Bounds from closed walks for the Hubbard model on a branched chain with five sites per cell at n = 1

Spin-½ electrons move on an infinite one-dimensional lattice with sites A, B, C, D and E in each cell. Each cell's bonds, with the far end's cell offset in brackets, are of three types:
  α: A–B, B–D
  β: B–C, B–E(1)
  γ: C–E
Coordination numbers are 1 for A and D, 4 for B, and 2 for C and E.

  H = −Σ_bonds t T_ij + Σ_sites U d_i,

with T_ij = Σ_σ (c†_iσ c_jσ + h.c.), n_i = n_i↑ + n_i↓ and d_i = n_i↑ n_i↓. Here t = 1 and U = 6. There is n = 1 electron per site, and e is the ground-state energy per site. What do closed walks prove about e and ⟨d⟩?

Bounds are rounded outwards (lower ones down, upper ones up). Gaps come from the printed bounds, as does the percentage after “at least”, which is rounded down.

The Langer–Mattis bound. The lattice is bipartite, so averaging over particle–hole conjugation makes every ⟨n_iσ⟩ = ½. Then b_iσ = (2n_i,−σ − 1)c_iσ has {b, b†} = 1 and ⟨{c, b†}⟩ = 0, so c and b obey Pauli's principle as two orbitals would. Since d = (c†b + b†c)/4 + n_σ/2, H is quadratic in them apart from U/4 per site, and a level ε of the hopping matrix gives the block [[ε, 0.75], [0.75, 0]] for each spin. Filling the negative levels gives
  e ≥ 1.5 − avg √(ε² + 2.25),
where avg is the mean over that matrix's spectrum. The Fermi sea in a staggered magnetic field ±Δ has ⟨d_i⟩ = ¼ − m_i², m_i being its staggered shift of ⟨n_i↑⟩. With |U|m² ≥ 2Δm − Δ²/|U|,
  e ≤ 1.5 + Δ²/6 − avg √(ε² + Δ²).

At wave number k the levels solve ε⁵ − 5ε³ + (2 cos k)ε² + 2ε = 0. Let w count the walks of j steps to each site. Then Σw², averaged over the start, is M_2j = avg ε^2j.
  From A (and likewise D), by j:
    1: 1 on B. Σw² = 1.
    2: 1 on A, C, D, E(1). Σw² = 4.
    3: 4 on B; 1 on E, C(1). Σw² = 18.
    4: 5 on C, E(1); 4 on A, D; 1 on B(−1), B(1). Σw² = 84.
    5: 18 on B; 6 on E, C(1); 1 on A(−1), C(−1), D(−1), A(1), D(1), E(2). Σw² = 402.
    6: 24 on C, E(1); 18 on A, D; 9 on B(−1), B(1); 1 on E(−1), C(2). Σw² = 1964.
  From B, by j:
    1: 1 on A, C, D, E(1). Σw² = 4.
    2: 4 on B; 1 on E, C(1). Σw² = 18.
    3: 5 on C, E(1); 4 on A, D; 1 on B(−1), B(1). Σw² = 84.
    4: 18 on B; 6 on E, C(1); 1 on A(−1), C(−1), D(−1), A(1), D(1), E(2). Σw² = 402.
    5: 24 on C, E(1); 18 on A, D; 9 on B(−1), B(1); 1 on E(−1), C(2). Σw² = 1964.
    6: 84 on B; 33 on E, C(1); 10 on C(−1), E(2); 9 on A(−1), D(−1), A(1), D(1); 1 on B(−2), B(2). Σw² = 9760.
  From C (and likewise E), by j:
    1: 1 on B, E. Σw² = 2.
    2: 2 on C; 1 on B(−1), A, D, E(1). Σw² = 8.
    3: 5 on B; 3 on E; 1 on A(−1), C(−1), D(−1), C(1). Σw² = 38.
    4: 8 on C; 6 on B(−1), E(1); 5 on A, D; 1 on E(−1), B(1). Σw² = 188.
    5: 24 on B; 14 on E; 7 on C(−1), C(1); 6 on A(−1), D(−1); 1 on B(−2), A(1), D(1), E(2). Σw² = 946.
    6: 38 on C; 33 on B(−1); 31 on E(1); 24 on A, D; 10 on B(1); 8 on E(−1); 1 on A(−2), C(−2), D(−2), C(2). Σw² = 4814.
So M_2 = (2 × 1 + 4 + 2 × 2)/5 = 2, M_4 = (2 × 4 + 18 + 2 × 8)/5 = 8.4, M_6 = (2 × 18 + 84 + 2 × 38)/5 = 39.2, M_8 = (2 × 84 + 402 + 2 × 188)/5 = 189.2, M_10 = 932 and M_12 = 4663.2.

In x = ε², the square root has negative even derivatives and positive odd ones. So Gauss's quadrature overestimates its mean, and Radau's, with an extra node at x = 0, underestimates it.
  One Gauss node, at M_2: e ≥ 1.5 − √(2 + 2.25) ≥ −0.5616.
  One Radau node, at M_4/M_2 = 4.2 with weight M_2²/M_4 = 10/21, and Δ = 2.7: 1.5 + 1.215 − (11/21) × 2.7 − (10/21)√(4.2 + 7.29) gives e ≤ −0.3134.
More nodes are zeros of the orthogonal polynomials P_(j+1) = εP_j − a_j P_(j−1), with a_j = 2, 2.2, 49/55, 633/539, 66055/31017, 928403/760233. Each sum is of weight × square root, and its bound is certified from unrounded values.
  Gauss, to M_6: 55x² − 280x + 98 = 0 at 0.37808 and 4.71283; 0.62583 × 1.62114 + 0.37417 × 2.63872 ≈ 2.00189, so e ≥ −0.5019.
  Radau, to M_8, Δ = 2.7: 49x² − 307x + 329 = 0 at 1.37219 and 4.89312; 0.38480 × 2.70000 + 0.28692 × 2.94316 + 0.32828 × 3.49043 ≈ 3.02925, so e ≤ −0.3142.
  Gauss, to M_10: 633x³ − 5314x² + 11113x − 2402 = 0 at 0.24372, 3.05524 and 5.09598; 0.56201 × 1.57915 + 0.18081 × 2.30331 + 0.25718 × 2.71035 ≈ 2.00101, so e ≥ −0.5011.
  Radau, to M_12, Δ = 2.7: 1201x³ − 11549x² + 30274x − 14405 = 0 at 0.60787, 3.75860 and 5.24968; 0.26306 × 2.70000 + 0.33670 × 2.81031 + 0.20508 × 3.32394 + 0.19516 × 3.54114 ≈ 3.02926, so e ≤ −0.3142.
Walks of 16, 24 or 32 steps give −0.5010 ≤ e ≤ −0.3142, in <0.1 s. By Radau's rule the lower formula is at most −0.5009.

Anderson's bound instead spreads one cell of H − μN over equivalent terms of an operator h on the sites A0 B0 C0 D0 E0 E1, numbered from 1, and takes its lowest level over all particle numbers. Sites are named by position, so B1 is site B of cell 1. The best weights, at μ = 3, round to
  h = −2(T_12 + T_24)/2 − 1.47 T_23 − 0.53 T_26 − T_35 + 12(d_1 + d_4)/2 + 6 d_2 + 11.23 d_3 + 0.9 d_5 − 0.13 d_6 − 6(n_1 + n_4)/2 − 3 n_2 − 5.61 n_3 − 0.45 n_5 + 0.06 n_6.
With 0, 1, 2, … electrons the lowest levels are about 0.00, −6.52, −11.07, −14.09, −16.35, −17.080, −17.084, −17.090, −16.36, −14.10, −11.08, −6.53, 0.00. The proved minimum gives e ≥ [−17.0899 + 3 × 5]/5 ≥ −0.4180. A separate certificate, not shown, has less rounded coefficients, and its own minimum over all particle numbers gives −0.4168.
Below, U varies, and the best bounds' gap is relative to |upper bound|.
U | Langer–Mattis | cluster | upper bound | gap
1.5 | −0.8755 | −0.8738 | −0.7823 | 12%
3 | −0.7087 | −0.6688 | −0.5433 | 23%
6 | −0.5010 | −0.4168 | −0.3142 | 33%
12 | −0.3021 | −0.2197 | −0.1640 | 34%
24 | −0.1621 | −0.1106 | −0.0830 | 33%
The cluster is better in every row. At large U the two formulas tend to −4/|U| and −2/|U|.

At U = 6, a matrix-product state of bond dimension 100 improves the upper bound to −0.3901, so at least 40% of the gap between the two 32-step bounds lies on the upper side. Thus −0.4168 ≤ e ≤ −0.3901. The lower bound comes from the separate certificate for the cluster. Since e is concave in U with slope ⟨d⟩, the chord to U = 12 gives ⟨d⟩ ≥ (−0.2197 + 0.3901)/6 ≥ 0.028, and that to U = 3 gives ⟨d⟩ ≤ (−0.3901 + 0.6688)/3 ≤ 0.093. Uncertified, the lower formula's slope is 0.051, and the best trial state has 0.053.